Sum-rule bounds on the π polarizability of 2-fluoroaniline

2-Fluoroaniline, C₆H₆FN, is the planar ring C(NH₂)–C(F)–CH–CH–CH–CH, numbered 1 to 6 in that order, with N7 on C1 and F8 on C2. The ring atoms lie on a circle in the yz plane, with z pointing from its centre to C1 and numbers increasing from +z towards +y, and outside bonds are radial (120° angles within substituents). It has C1–C2 = 1.40, C2–C3 = 1.39, C3–C4 = 1.40, C4–C5 = 1.40, C5–C6 = 1.40, C6–C1 = 1.41, C1–N7 = 1.38, C2–F8 = 1.35, N–H = 1.01 and C–H = 1.09 Å. Ĥ is the Coulomb Hamiltonian of 10 π electrons (48 more are frozen) in 8 orbitals: π₁² π₂² π₃² π₄² π₅² of Hartree–Fock (RHF) in cc-pVDZ, and the 3 virtual π combinations closest to the STO-3G space. Its rounded integrals define a finite-basis problem, not the continuum one. Energies are in Eh, with totals counted from E(RHF) = −384.608 Eh. The Fock levels are π₁ −0.688 (84% on F8), π₂ −0.531, π₃ −0.447 (40% on N7), π₄ −0.337 (28% on C6), π₅ −0.287 (27% on C4), π₆ 0.234 (29% on C3), π₇ 0.252 (34% on C1) and π₈ 0.464. Percentages are uncertified weights of orbitals on atoms and, below, of vectors in excitations i → a of the RHF determinant (only the largest are listed).

ψ is the lowest of 1176 ¹A′ states (in Cs). An excited state n, at ω above it, has strength s = |⟨n|Z|ψ⟩|², where Z sums the electrons' coordinates. Bound α_zz = 2Σs/ω, and likewise α_yy, in atomic units, from the sums m_k = Σsωᵏ, which are expectation values in ψ, and a sharp floor under ω. Bounds are rounded outwards. Widths are taken from the printed bounds; other table entries, intermediate steps and diagnostics use unrounded values.

Z takes ψ into 1175 excited ¹A′ states, as 50% π₅ → π₇ and 34% π₄ → π₆. The lowest (49% π₅ → π₆) has ω ≥ Δ = 0.236. Both ψ and Δ come from an untimed diagonalization, and are then verified. The sums are m₀ = 5.91803, m₁ = 2.38673, m₂ = 0.997791 and m₃ = 0.444729. Putting every ω at Δ gives Unsöld's α_zz ≤ 2m₀/Δ = 11.836/0.236 ≈ 50.2. The mean is a₁ = m₁/m₀ = 0.40330, so by convexity α_zz ≥ 11.836/0.40330 ≈ 29.3. With the variance b₁² = m₂/m₀ − a₁² ≈ 0.00595, the worst case is a 2×2 matrix with elements a₁, b₁ and a* that has one level at Δ. That needs a* = 0.236 + 0.00595/(0.40330 − 0.236) ≈ 0.2716, so α_zz ≤ 11.836/(0.40330 − 0.00595/0.2716) ≈ 31.1. From m₃ the true element is a₂ ≈ 0.7980, and 11.836/(0.40330 − 0.00595/0.7980) ≈ 29.90 is a lower bound again. In general the sums through m_2k fix k Lanczos steps, and α_zz = 2m₀/(a₁ − b₁²/(a₂ − b₂²/…)). As the derivatives of 1/ω alternate in sign, this is too low when cut off after a_k (Gauss), and too high when closed by the a* that puts a pole at Δ (Radau):
k | a_k | b_k | a* | α_zz ≥ | ≤ | width/middle
1 | 0.4033 | 0.07715 | 0.2716 | 29.3 | 31.1 | 6.0%
2 | 0.7980 | 0.2987 | 0.4054 | 29.90 | 30.12 | 0.73%
3 | 1.014 | 0.4834 | 0.6199 | 29.971 | 30.022 | 0.17%
4 | 1.280 | 0.5739 | 0.7348 | 29.989 | 30.003 | 0.047%
5 | 1.669 | 0.6732 | 0.7210 | 29.9932 | 29.9971 | 0.013%

The 5 steps take 6 ms. At k = 2, Gauss puts the rounded strengths 5.715 at 0.389 and 0.203 at 0.813, and Radau 0.291 at 0.236, 5.542 at 0.403 and 0.085 at 0.967. The uncertified spectrum's main lines are 1.41 at 0.344 (68% π₅ → π₇), 0.377 at 0.377 (24% π₅ → π₈) and 3.63 at 0.404 (73% π₄ → π₆). Radau's pole at Δ gives 8.2% of its bound, but the real level only 0.21% of α_zz. The upper side has 57% of the unrounded slack. The oscillator strengths sum to 2m₁ = 4.77, against 10 active electrons.

Y takes ψ into 1175 excited ¹A′ states, as 39% π₅ → π₆, 39% π₄ → π₇ and 6.7% π₃ → π₆. The lowest (49% π₅ → π₆) has ω ≥ Δ = 0.236. Here m₀ = 4.621, so α_yy ≤ 9.242/0.236 ≈ 39.2, and then:
k | a_k | b_k | a* | α_yy ≥ | ≤ | width/middle
1 | 0.4345 | 0.08657 | 0.2738 | 21.2 | 22.8 | 7.3%
2 | 0.7630 | 0.3032 | 0.4239 | 21.76 | 21.97 | 0.96%
3 | 0.8297 | 0.4955 | 0.8409 | 21.850 | 21.911 | 0.28%

By each table's last row, the difference α_zz − α_yy lies in [8.0822, 8.1471], and its sign is settled at k = 1. At a frequency ν < 0.236, 2/ω becomes 1/(ω − ν) + 1/(ω + ν). At k = 5, the ν² coefficient of α_zz lies in [200.54, 201.27], and α_zz(ν) in:
ν | k = 1 | k = 2 | k = 5
0.071 | [30.2, 32.6] | [30.91, 31.25] | [31.0409, 31.0494]
0.14 | [33.3, 38.4] | [34.29, 35.23] | [34.545, 34.593]
0.21 | [40.2, 71.1] | [42.0, 49.8] | [42.79, 43.64]